Consistent marginals for the spin-(½, 1) Kitaev–Heisenberg bond-alternating chain with single-ion anisotropy

Each cell n ∈ ℤ has spins aₙ and bₙ of lengths ½ and 1 (ħ = 1), and

H = Σₙ [aₙ·bₙ − 0.5 (aˣₙbˣₙ + bᶻₙaᶻₙ₊₁) + 2 bₙ·aₙ₊₁ + 0.25 (bᶻₙ)²].

Bound the ground-state energy per cell, e, by requiring a cluster's density matrix to look translation invariant.

Gaps and percentages come from the printed, rounded numbers, unless stated otherwise.

On the consecutive sites b₁, a₂, b₂, sharing each term equally among its copies gives

K = a₂·b₂ − (1/2) (aˣ₂bˣ₂ + bᶻ₁aᶻ₂) + 2 b₁·a₂ + (1/8) [(bᶻ₁)² + (bᶻ₂)²],

whose translates add up to H. The sectors of K begin at −2.03842 for even parity of the number of steps down from all spins up and −2.03842 for odd. So e ≥ −2.0385 (bounds are verified and rounded outwards). Averaged over translations, the true state has the same reduced density matrix (marginal) on b₁ and b₂, and minimizing ⟨K⟩ under that condition raises the bound to −2.0119. To see what matters, each row below requires one more operator to have the same mean on all its copies in the cluster. Each was picked for its gain and simplicity, from up to 13 tried at that step.

operator | copies' means in the previous optimal density matrix | e ≥ | part of the full gain so far
(bᶻₙ)² | 0.52, 0.41 | −2.0337 | 18%
(bˣₙ)² | 0.66, 0.53 | −2.0119 | 100%

The multipliers of these conditions add terms that cancel between translates. Rounded, they give the certificate

K′ = a₂·b₂ − 0.5 aˣ₂bˣ₂ + 2 b₁·a₂ − 0.5 bᶻ₁aᶻ₂ + 0.35 (bᶻ₁)² − 0.1 (bᶻ₂)² + 0.25 (bˣ₁)² − 0.25 (bˣ₂)².

The sectors of K′ begin at −2.0125 for even parity and −2.0125 for odd. So e ≥ −2.0125. The last row's −2.0119 uses the multipliers before rounding, in a separate certificate.

On b₁…b₃, equal shares give −2.0109, and equal marginals on b₁a₂b₂ and b₂a₃b₃ give −1.9781.

operator | copies' means in the previous optimal density matrix | e ≥ | part of the full gain so far | lost if only this row is dropped (from unrounded values)
(bᶻₙ)² | 0.50, 0.53, 0.35 | −2.0040 | 21% | 32%
(bˣₙ)² | 0.66, 0.63, 0.50 | −1.9872 | 72% | 5%
bₙ·aₙ₊₁ | −0.909, −0.877 | −1.9837 | 83% | 5%
bʸₙbʸₙ₊₁ | 0.616, 0.637 | −1.9829 | 85% | 6%
bᶻₙbᶻₙ₊₁ | −0.024, 0.004 | −1.9823 | 87% | 5%
bˣₙbˣₙ₊₁ | 0.204, 0.231 | −1.9818 | 89% | 3%
aₙ·bₙ | −0.504, −0.494 | −1.9812 | 91% | 2%

Rounded, the multipliers of these conditions give

K″ = 0.38 a₂·b₂ + 0.62 a₃·b₃ − 0.25 aˣ₂bˣ₂ − 0.25 aˣ₃bˣ₃ + 0.6 b₁·a₂ + 1.4 b₂·a₃ − 0.25 bᶻ₁aᶻ₂ − 0.25 bᶻ₂aᶻ₃ − 0.1 (bᶻ₁)² + 0.35 (bᶻ₂)² − 0.14 (bˣ₁)² + 0.16 (bˣ₂)² − 0.02 (bˣ₃)² − 0.2 bʸ₁bʸ₂ + 0.2 bʸ₂bʸ₃ − 0.12 bᶻ₁bᶻ₂ + 0.12 bᶻ₂bᶻ₃ − 0.1 bˣ₁bˣ₂ + 0.1 bˣ₂bˣ₃.

The sectors of K″ begin at −1.98162 for even parity and −1.98108 for odd. So e ≥ −1.9817. The last row's −1.9812 uses the multipliers before rounding, and the full −1.9781 uses all the conditions, in separate certificates.

Matrix-product states of bond dimension χ give e ≤ −1.894 (χ = 2), −1.9652 (χ = 4), −1.9702 (χ = 8) and −1.9703 (χ = 16 to 32). The best product state found has −1.3802, so the correlation energy is about 0.5901. The table's three lower bounds impose no condition, equal means for the terms of H, and equal marginals. The gap from the third to −1.9703 is given relative to the correlation energy.

best cluster tried of each length | states | no condition | terms of H | marginals | gap | time
b₁a₂b₂ | 18 | −2.0385 | −2.0337 | −2.0119 | 7.0% | 0.01 s
a₁…b₂ | 36 | −2.226 | −2.029 | −2.0114 | 7.0% | 0.02 s
b₁…b₃ | 108 | −2.0109 | −1.989 | −1.9781 | 1.3% | 0.06 s
b₁…a₄ | 216 | −2.021 | −1.981 | −1.9733 | 0.51% | 0.2 s
a₁…a₄ | 432 | −2.113 | −1.9798 | −1.9716 | 0.22% | 2 s

Hence −1.9716 ≤ e ≤ −1.9703. The lower bound comes from the marginals on a₁…a₄, by a separate certificate that is not printed. On a₁…a₄, operators outside H close 86% of the gap left at −1.9798.

uncertified mean | optimum on 3 spins | on 7 | trial state
aₙ·bₙ | −0.557 | −0.471 | −0.464
aˣₙbˣₙ | −0.197 | −0.107 | −0.095
bₙ·aₙ₊₁ | −0.884 | −0.901 | −0.904
bᶻₙaᶻₙ₊₁ | −0.206 | −0.235 | −0.241
(bᶻₙ)² | 0.446 | 0.521 | 0.533
(bˣₙ)² | 0.729 | 0.650 | 0.637

The optimum has entropy 1.00 bits on b₁a₂b₂ but 1.42 on b₁, a drop that no translation-invariant state can have. On a₁…a₄ the drop is 0.30 bits.

With coefficient g on O = (bᶻₙ)², equal marginals within b₁…a₄ and freshly optimized trial states with χ ≤ 16 give:

g | e ≥ | e ≤ | product state | gap | ⟨O⟩ at the optimum | in the trial state
0.125 | −2.0412 | −2.0384 | −1.4388 | 0.47% | 0.560 | 0.557
0.25 | −1.9733 | −1.9703 | −1.3802 | 0.51% | 0.529 | 0.533
0.375 | −1.9092 | −1.9051 | −1.3242 | 0.71% | 0.494 | 0.511
0.5 | −1.8490 | −1.8425 | −1.2707 | 1.1% | 0.471 | 0.490
0.75 | −1.737 | −1.725 | −1.171 | 2.2% | 0.433 | 0.451